A ±J spin glass on the triangular lattice, repeating every 12 sites

The infinite triangular lattice consists of the integer points (x, y), with metric R² = x² + xy + y². Spins σ = ±1 have H = −Σ J σσ′, with bonds on the pairs at R² = 1. The couplings have periods (4,0) and (0,3). Counting x from 0 along each row, the rows y = 0 to 2 of a cell are abcd, efgh, ijkl. Two letters name a bond, which may cross into the next cell. Unless listed, J = 1.

Sample 1: J = −1 on ab, ae, ai, aj, ck, dh, eh, ei, gh, gj, hk, il, kl.
Sample 2: J = −1 on ah, aj, be, bk, cg, ck, dh, ef, eh, ei, hk, ij, il, kl.
Sample 3: J = −1 on ab, ad, ae, ah, bf, cl, dl, el, fg, fj, gk.
Sample 4: J = −1 on ae, ah, bk, dh, ef, ei, fg, gh, gk, il, kl.

Bound each sample's ground-state energy per cell, E₀, over all configurations of the infinite lattice.

Per cell, E = −S + 2W, where S is the sum of the strengths |J|, and W is that sum over the broken (positive) terms. A loop with a negative product of J is frustrated: it must break a bond. If such loops are weighted so that those through each term add to at most its strength, their total weight is at most W. Those tried here repeat no letter, and loops must close in the infinite lattice.

Sample 1 has S = 36. Its shortest candidates have 3 terms (adh, adi, bck, dil, efi, ehl, fgj, gjk), and the best weights give W ≥ 6. Breaking ad, bc, dl, ef, eh, gj in every cell would pay for these, but gives aelh no break. Allowing up to 4, 5 terms (26, 64 candidates) gives 13/2, 7.
The certificate puts weight 1 on adh, dil, efi, ehl, fgj, bfck, bclkj. So E₀ ≥ −36 + 2·7 = −22.
Setting σ = −1 only on a, h, l breaks ad, ck, cl, dl, ei, el, gj, so W = 7 and E₀ = −22. The shortest loops proved 86% of W. A ground state can break terms with spare strength only at zero density, and here these are ab, ae, ai, aj, be, cd, cg, dg, gh, gk, hk, ij.

Sample 2 has S = 36. Its shortest candidates have 3 terms (abe, abj, bjk, cdg, cfg, dgh, dil, ehl, fij, ghk), and the best weights give W ≥ 7. Breaking ab, bj, cg, di, eh, fi, gh in every cell would pay for these, but gives aelh no break. Allowing up to 4, 5 terms (30, 72 candidates) gives 15/2, 8.
The certificate puts weight 1 on abe, bjk, cdg, dil, ehl, ghk, fgji, aiefj. So E₀ ≥ −36 + 2·8 = −20.
Setting σ = −1 only on h, i, l, and reversing all spins with each step of (0,3), breaks be, bj, cg, ef, el, fi, gh, il, so W = 8 and E₀ = −20. The shortest loops proved 88% of W. Strength is spare on ad, ah, bc, bf, cf, ck, cl, dh, kl.

Sample 3 has S = 36. Its shortest candidates have 3 terms (abj, adi, bcf, bef, cfg, ckl, dil, ehl, eil, fij, ghk, gjk), and the best weights give W ≥ 8. Breaking ab, bf, cg, ck, di, el, fi, gk in every cell would pay for these, but gives aebj no break. Allowing up to 4, 5 terms (36, 70 candidates) gives 17/2, 9.
The certificate puts weight 1 on abj, adi, bef, cfg, eil, fij, gjk, ckhl, bcdlk. So E₀ ≥ −36 + 2·9 = −18.
Setting σ = −1 only on a breaks ai, aj, bf, cl, dl, el, fg, fj, gk, so W = 9 and E₀ = −18. The shortest loops proved 89% of W. Strength is spare on ae, ah, dg, dh, eh, gh.

Sample 4 has S = 36. Its shortest candidates have 3 terms (abe, bck, bef, bjk, cfg, ckl, dil, fgj, gjk, hkl), and the best weights give W ≥ 6. Breaking bc, be, di, fg, jk, kl in every cell would pay for these, but gives adli no break. Allowing up to 4, 5 terms (26, 58 candidates) gives 13/2, 7.
The certificate puts weight 1 on bef, bck, cfg, gjk, hkl, adli, cdiel. So E₀ ≥ −36 + 2·7 = −22.
Setting σ = +1 only on e, h, k breaks be, ck, el, fg, hl, il, jk, so W = 7 and E₀ = −22. The shortest loops proved 86% of W. Strength is spare on ab, ae, ah, aj, bj, dg, dh, eh, fi, fj, gh, ij.

All this took 0.4 s, with the cell's loops already listed.